Torsional levels of 1,2-dichloroethane

Let φ be the Cl–C–C–Cl dihedral angle of 1,2-dichloroethane (SMILES ClCCCl). In cm⁻¹, on 2π-periodic functions,

H = −(d/dφ)F(d/dφ) + V, F = 1.15 + 0.4 cos φ + 0.36 cos 2φ + 0.17 cos 3φ + 0.08 cos 4φ,
V = 1291 + 641 cos φ + 281 cos 2φ + 931 cos 3φ.

V was fitted to MP2/def2-TZVP energies along a relaxed scan (rms error 10 cm⁻¹), and F to the inverse reduced moment of inertia; the rounded numbers define H. Let E₀ < E₁ < … be the levels whose states are even in φ. Bound the ground level E₀ and the spacings above it, and find what they prove about the shape of 1,2-dichloroethane. All claims are about this model, not about experiment.

Bounds, including derived ones, the tabulated min U and any figure marked "at least", are rounded outwards (lower ones down, upper ones up). Percentages come from the printed numbers.

Between 0° and 180°, V peaks at 0° (3144.0) and 119° (1761.3). The well at 67° has V = 477.094 and V″ = 8358.16, so its harmonic quantum is √(2·0.895019·8358.16) = 122.317 and its harmonic ground level 538.253. The well at 180° has V = 0.000 and V″ = 7896.00, so its harmonic quantum is √(2·1.02000·7896.00) = 126.917 and its harmonic ground level 63.459.

For any S(φ), Barta's inequality with exp S gives E₀ ≥ min U, where U = V − (FS′)′ − FS′². A cosine series S makes U a polynomial in cos φ, whose minimum is checked by Sturm's theorem.

S = −24 cos φ gives U ≈ 1011.6 + 584.6 cos φ + 514.5 cos 2φ + 929.6 cos 3φ + 20.6 cos 4φ + 19.7 cos 5φ + 11.5 cos 6φ, with the minima 38.0 at 68° and 24.5 at 180°.

S = −31.57 cos φ + 7.42 cos 2φ gives a U with the minima 62.596 at 79° and 62.369 at 175°.

S = −16.10018 cos φ + 16.93 cos 2φ + 2.4972 cos 3φ gives a U with the minima 62.5810 at 46°, 62.5615 at 127° and 62.5474 at 175°.

cosines in S | best min U found | distance to the upper bound 62.595346, relative to the zero-point energy 62.6 | time
1 | 24.4 | 61% | 70 ms
2 | 62.36 | 0.38% | 100 ms
3 | 62.547 | 0.077% | 200 ms
4 | 62.595342 | 6.4×10⁻⁶% | 300 ms

Excited levels need another argument. Keep cos mφ for m ≤ M. Within the omitted waves H ≥ 0.85m², and only the first 4 of them couple back, so a finite matrix bounds every level from below. That floor passes E₂ only from m ≈ √(538.5/0.85) = 25.2. The upper ends are Ritz values, and the results after this table use M = 48. Rows that would repeat the one above are left out.

M | E₀ | E₂ | time
8 | [−243, 112] | [−15, 763] | 7 ms
16 | [−90, 65] | [96, 541] | 10 ms
24 | [62.521, 62.608] | [305, 539] | 20 ms
32 | [62.595326, 62.595356] | [475, 539] | 30 ms
40 | [62.595345, 62.595346] | [538.503317, 538.503318] | 40 ms

In this table Barta's bound with 4 cosines is passed at M = 40. The lowest harmonic level, 63.459, is too high by at least 0.86.

With E₁ in [308.2613, 308.2614], the spacing E₁ − E₀ is 245.66 to 245.67. The same truncation works in the other sector, where the bounds are subtracted before rounding. Among sin mφ, the lowest level is 124.21 to 124.22 above E₀. E₀ is about 1698.7 below the lowest peak, at 119°.

Which levels belong to the well at 67°? A Ritz vector's residual, over the certified distance to the neighbouring levels, bounds the error in any probability (Davis–Kahan), here by 8×10⁻⁵. The weights from 0° to 119°, with its symmetric images, are:

level | energy | weight
E₀ | [62.595345, 62.595346] | ≤ 0.001
E₁ | [308.2613, 308.2614] | ≤ 0.001
E₂ | [538.503317, 538.503318] | ≥ 0.999

So E₂ is the first of these levels to lie mostly in that range, and it is below the well's rim, 1761.3. That conformer of 1,2-dichloroethane is 475.90 to 475.91 cm⁻¹ above the ground level. Against the well at 180°, the minima alone would say 477.09, and the harmonic levels 474.79.

Gaps and ratios use the printed bounds unless stated. Intermediate decimals and uncertified values are each rounded from full precision, but the harmonic levels and the differences between wells use the printed ones.